Which solvable potential comes closest to a Coulomb-plus-logarithmic potential for strangeonium?

In the continuum in three dimensions, H = −2∇² + V(r), in GeV and GeV⁻¹, for two quarks of mass 0.5, with V(r) = −0.1/r + 0.6 ln r. With n radial nodes, bound the levels (n = 1, ℓ = 2), (n = 0, ℓ = 4), (n = 3, ℓ = 0) and (n = 0, ℓ = 6) by pointwise comparison with solvable potentials. Errors, in brackets, are relative to the kinetic energy.

Bounds are rounded outwards (lower ones down, upper ones up). Errors and the gap come from the printed numbers.

Let U be V plus the centrifugal term. If U − W ≥ c everywhere, min–max puts each level above c plus W's level, and U − W ≤ c puts it below. Each c is proved in interval arithmetic, for rounded parameters. Only some of the forms tried are listed. On each side the last is the best, leaving aside any that barely improves on a simpler one. Errors are measured from the middle of the node count's interval.

For n = 1, ℓ = 2, U = −0.1/r + 0.6 ln r + 12/r², and a validated node count gives 1.78408 < E < 1.78409, with a kinetic energy near 0.305.
- The Coulomb form, W = 2[s(s − 1)/r² − b/r], has the level 2[−b²/(2n + 2s)²]. With s = 3 and b = 3.12: W = 12/r² − 6.24/r and U − W ≥ 1.9953, tightest at r ≈ 10. Adding 2[−(3.12/8)²] ≈ −0.3042 gives E ≥ 1.691 (31%).
- The Pöschl–Teller form, W = 2[α²s(s − 1)/sinh²(αr) − α²b(b + 1) sech²(αr)], has the level 2[−α²(b − s − 2n)²] if b > s + 2n. With α = 0.077, s = 2.46 and b = 8.36: W = 0.0425891928/sinh²(0.077r) − 0.9278837568 sech²(0.077r) and U − W ≥ 1.95493, tightest at r ≈ 4.9 and 16. Adding 2[−(0.077·3.9)²] ≈ −0.18036 gives E ≥ 1.7745 (3.1%).
- From below, the search found no gain from moving s away from 3 in the Coulomb form.
- The oscillator form, W = 2[s(s − 1)/r² + b²r²], has the level 2[b(4n + 2s + 1)]. With s = 3 and b = 0.0279: W = 12/r² + 0.00155682r² and U − W ≤ 1.2712, tightest at r ≈ 14. Adding 2[0.0279·11] ≈ 0.6138 gives E ≤ 1.885 (33%).
- The trigonometric Rosen–Morse form, W = 2[s(s − 1)α²/sin²(αr) − bα cot(αr)], has the level 2[−b²/(2n + 2s)² + α²(n + s)²] inside a wall at π/α. With α = 0.073, s = 3.77 and b = 3.19: W = 0.1113004282/sin²(0.073r) − 0.46574 cot(0.073r) and U − W ≤ 1.77113, tightest at r ≈ 4.9 and 16. Adding 2[0.34821² − (3.19/9.54)²] ≈ 0.01888 gives E ≤ 1.7901 (2.0%).
- From above, the search found no gain from moving s away from 3 in the oscillator form.
The gap is 5.1%. This is how far the two best curves lie from U:
r | 3.7 | 6.1 | 14 | 18 | 22
probability inside r | 2% | 15% | 48% | 85% | 98%
Pöschl–Teller, below | 0.0253 | 0.0066 | 0.0025 | 0.0042 | 0.0311
trigonometric Rosen–Morse, above | 0.0177 | 0.0041 | 0.0017 | 0.0021 | 0.0241

For n = 0, ℓ = 4, U = −0.1/r + 0.6 ln r + 40/r², and a validated node count gives 1.85173 < E < 1.85174, with a kinetic energy near 0.304.
- Coulomb, with s = 5 and b = 3.89: W = 40/r² − 7.78/r and U − W ≥ 2.1296, tightest at r ≈ 13. Adding 2[−(3.89/10)²] ≈ −0.30264 gives E ≥ 1.826 (8.5%).
- Pöschl–Teller, with α = 0.058, s = 4.24 and b = 10.4: W = 0.0924265728/sinh²(0.058r) − 0.79767168 sech²(0.058r) and U − W ≥ 2.1052, tightest at r ≈ 9.5 and 17. Adding 2[−(0.058·6.16)²] ≈ −0.25530 gives E ≥ 1.8499 (0.60%).
- Oscillator, with s = 5 and b = 0.0275: W = 40/r² + 0.0015125r² and U − W ≤ 1.28, tightest at r ≈ 14. Adding 2[0.0275·11] ≈ 0.6050 gives E ≤ 1.885 (11%).
- Trigonometric Rosen–Morse, with α = 0.054, s = 6.03 and b = 4.61: W = 0.1768898088/sin²(0.054r) − 0.49788 cot(0.054r) and U − W ≤ 1.93298, tightest at r ≈ 9.7 and 16. Adding 2[0.32562² − (4.61/12.06)²] ≈ −0.08018 gives E ≤ 1.8528 (0.35%).

For n = 3, ℓ = 0, U = −0.1/r + 0.6 ln r, and a validated node count gives 1.9085 < E < 1.9086, with a kinetic energy near 0.305.
- Pöschl–Teller, with α = 0.098, s = 0.71 and b = 8.71: W = −0.0039549272/sinh²(0.098r) − 1.6244993128 sech²(0.098r) and U − W ≥ 1.9092, tightest at r ≈ 1.1 and 18. Adding 2[−(0.098·2)²] ≈ −0.0768 gives E ≥ 1.832 (25%).
- Oscillator, with s = 1 and b = 0.0203: W = 0.00082418r² and U − W ≤ 1.464, tightest at r ≈ 19. Adding 2[0.0203·15] ≈ 0.6090 gives E ≤ 2.073 (54%).
- Trigonometric Rosen–Morse, with α = 0.077, s = 2.01 and b = 2.44: W = 0.0240729258/sin²(0.077r) − 0.37576 cot(0.077r) and U − W ≤ 1.7808, tightest at r ≈ 2.4 and 21. Adding 2[0.38577² − (2.44/10.02)²] ≈ 0.1790 gives E ≤ 1.960 (17%).

For n = 0, ℓ = 6, U = −0.1/r + 0.6 ln r + 84/r², and a validated node count gives 2.048815 < E < 2.048816, with a kinetic energy near 0.303.
- Coulomb, with s = 7 and b = 5.43: W = 84/r² − 10.86/r and U − W ≥ 2.3319, tightest at r ≈ 18. Adding 2[−(5.43/14)²] ≈ −0.3009 gives E ≥ 2.031 (5.9%).
- Pöschl–Teller, with α = 0.041, s = 5.92 and b = 14.8: W = 0.0979229568/sinh²(0.041r) − 0.78617008 sech²(0.041r) and U − W ≥ 2.31278, tightest at r ≈ 23. Adding 2[−(0.041·8.88)²] ≈ −0.26511 gives E ≥ 2.0476 (0.40%).
- Oscillator, with s = 7 and b = 0.02: W = 84/r² + 0.0008r² and U − W ≤ 1.473, tightest at r ≈ 19. Adding 2[0.02·15] ≈ 0.6000 gives E ≤ 2.073 (8.0%).
- Trigonometric Rosen–Morse, with α = 0.038, s = 8.46 and b = 6.55: W = 0.1822663008/sin²(0.038r) − 0.4978 cot(0.038r) and U − W ≤ 2.142409, tightest at r ≈ 23. Adding 2[0.32148² − (6.55/16.92)²] ≈ −0.0930186 gives E ≤ 2.04940 (0.19%).

By these comparisons, the step from (n = 1, ℓ = 2) up to (n = 0, ℓ = 4) is between 0.059 and 0.079, which proves their order.